Partition function of an Ising model with couplings of both signs on the Grötzsch graph

Spins σ = ±1 on sites a to k have H = −ΣJσσ′ over 20 bonds.
J = 1: ab, ad, ag, bc, bf, ce, cg, cj, de, df, dj, hk, ik
J = −1: ai, bh, eh, ei, fk, gk, jk
Bound ln Z at kT = 1.

Bounds are rounded outwards (lower ones down, upper ones up), and the gaps between them come from the printed numbers.

As a trial state, keep only the tree ai, bh, ce, cj, de, df, eh, ei, gk, ik. Correlations multiply along it, with t = tanh(1) = 0.7616, so the other bonds' J⟨σσ⟩ are: ab via ieh, t⁴; ad via ie, t³; ag via ik, t³; bc via he, t³; bf via hed, t⁴; cg via eik, t⁴; dj via ec, t³; fk via dei, t⁴; hk via ei, t³; jk via cei, t⁴. Gibbs–Bogoliubov adds (5t³ + 5t⁴)/T to 11 ln 2 + 10 ln cosh(1), so ln Z ≥ 15.853. Retuning the tree's correlations gives 20.701, with ei moving most, to below −0.9999.

If a random tree contains each bond with probability ρ, then H is the mean of tree models with couplings J/ρ, and convexity bounds ln Z from above. With the two trees
ab, ag, ai, bc, bh, cj, de, df, ei, hk
ad, bf, ce, cg, dj, eh, fk, gk, ik, jk
equally likely, ln Z ≤ 11 ln 2 + 10 ln cosh(2) ≤ 20.875. Over all 38,642 spanning trees, ρ is the effective resistance: 66/139 on ab, ad, bc, ce, de; 69/139 on fk, gk, hk, ik, jk; 143/278 on ag, ai, bf, bh, cg, cj, df, dj, eh, ei. That gives 20.877.

Any n sites can hold Σρ ≤ n − 1, and within that limit the best ρ evens out |J|/ρ. The densest part is the whole graph, with Σ|J| = 20 for ten tree bonds. So ln Z ≤ 11 ln 2 + 10 ln cosh(2) ≤ 20.875, whatever the signs.

Splitting Z by the relative signs of some spins merges them into one, which feels the sum of their fields. Each line bounds one branch's ln Z with its own best ρ, after any constant ΣJσσ′/T among the merged spins.
a = f: field 2b + 2d + g − i − k; 10 ln 2 + 9 ln cosh(20/9) ≤ 20.7983
a = −f: field g − i + k; 10 ln 2 + 9 ln cosh(16/9) ≤ 16.9467
a = f = k: field 2b + 2d + h − j; −1 + 9 ln 2 + 6 ln cosh(13/6) + 2 ln cosh(1) ≤ 15.0253
a = f = −k: field 2b + 2d + 2g − h − 2i + j; 1 + 9 ln 2 + 8 ln cosh(19/8) ≤ 20.7621
a = −f = k: field h − j; 1 + 9 ln 2 + 6 ln cosh(3/2) + 2 ln cosh(1) ≤ 13.2386
a = −f = −k: field 2g − h − 2i + j; −1 + 9 ln 2 + 2 ln cosh(2) + 6 ln cosh(11/6) ≤ 14.8809
a = f = k = c: field 3b + 2d + e + g + h; −1 + 8 ln 2 + ln cosh(3) + 3 ln cosh(7/3) + 3 ln cosh(1) ≤ 13.105
a = f = k = −c: field b + 2d − e − g + h − 2j; −1 + 8 ln 2 + 2 ln cosh(5/2) + 3 ln cosh(2) + 2 ln cosh(1) ≤ 13.015
a = f = −k = c: field 3b + 2d + e + 3g − h − 2i + 2j; 1 + 8 ln 2 + 2 ln cosh(3) + 5 ln cosh(13/5) ≤ 20.726
a = f = −k = −c: field b + 2d − e + g − h − 2i; 1 + 8 ln 2 + 3 ln cosh(7/3) + 2 ln cosh(2) + 2 ln cosh(1) ≤ 15.012
a = −f = k = c: field b + e + g + h; 1 + 8 ln 2 + 3 ln cosh(5/3) + 4 ln cosh(1) ≤ 11.307
a = −f = k = −c: field −b − e − g + h − 2j; 1 + 8 ln 2 + ln cosh(2) + 4 ln cosh(7/4) + 2 ln cosh(1) ≤ 13.085
a = −f = −k = c: field b + e + 3g − h − 2i + 2j; −1 + 8 ln 2 + ln cosh(3) + 6 ln cosh(2) ≤ 14.805
a = −f = −k = −c: field −b − e + g − h − 2i; −1 + 8 ln 2 + 4 ln cosh(2) + 3 ln cosh(1) ≤ 11.147
The table sums Z over these branches and those of further splits, giving each its own retuned tree for the lower bound. The spins are picked greedily for the upper bound, in an untimed search. Gaps are relative to ln Z − 11 ln 2, which by enumeration is 13.083.
spins merged | ln Z ≥ | ln Z ≤ | gap | time
af | 20.707 | 20.820 | 0.86% | 0.08 s
afk | 20.707 | 20.769 | 0.47% | 0.1 s
afkc | 20.707 | 20.734 | 0.21% | 0.2 s
afkce | 20.707 | 20.713 | 0.046% | 0.3 s
afkceb | 20.707 | 20.711 | 0.031% | 0.3 s
afkcebd | 20.707 | 20.708 | 0.0076% | 0.09 s

Of ten rings of 4 bonds, none is frustrated; of 31 rings of 5 bonds, none is frustrated. Enumeration gives the levels −20 (×2), −14 (×10), −12 (×10), −10 (×22), … and ln Z = 20.708. Bethe's choice ρ = 1 gives 16.300, which the bounds already show to be too low. At other temperatures, without branching, ln Z is bounded as follows.
T | tree ≥ | exact | reweighted ≤
4 | 7.96 | 8.31 | 8.83
2 | 10.95 | 11.17 | 11.97
1/2 | 40.69 | 40.69 | 40.70
1/4 | 80.69 | 80.69 | 80.70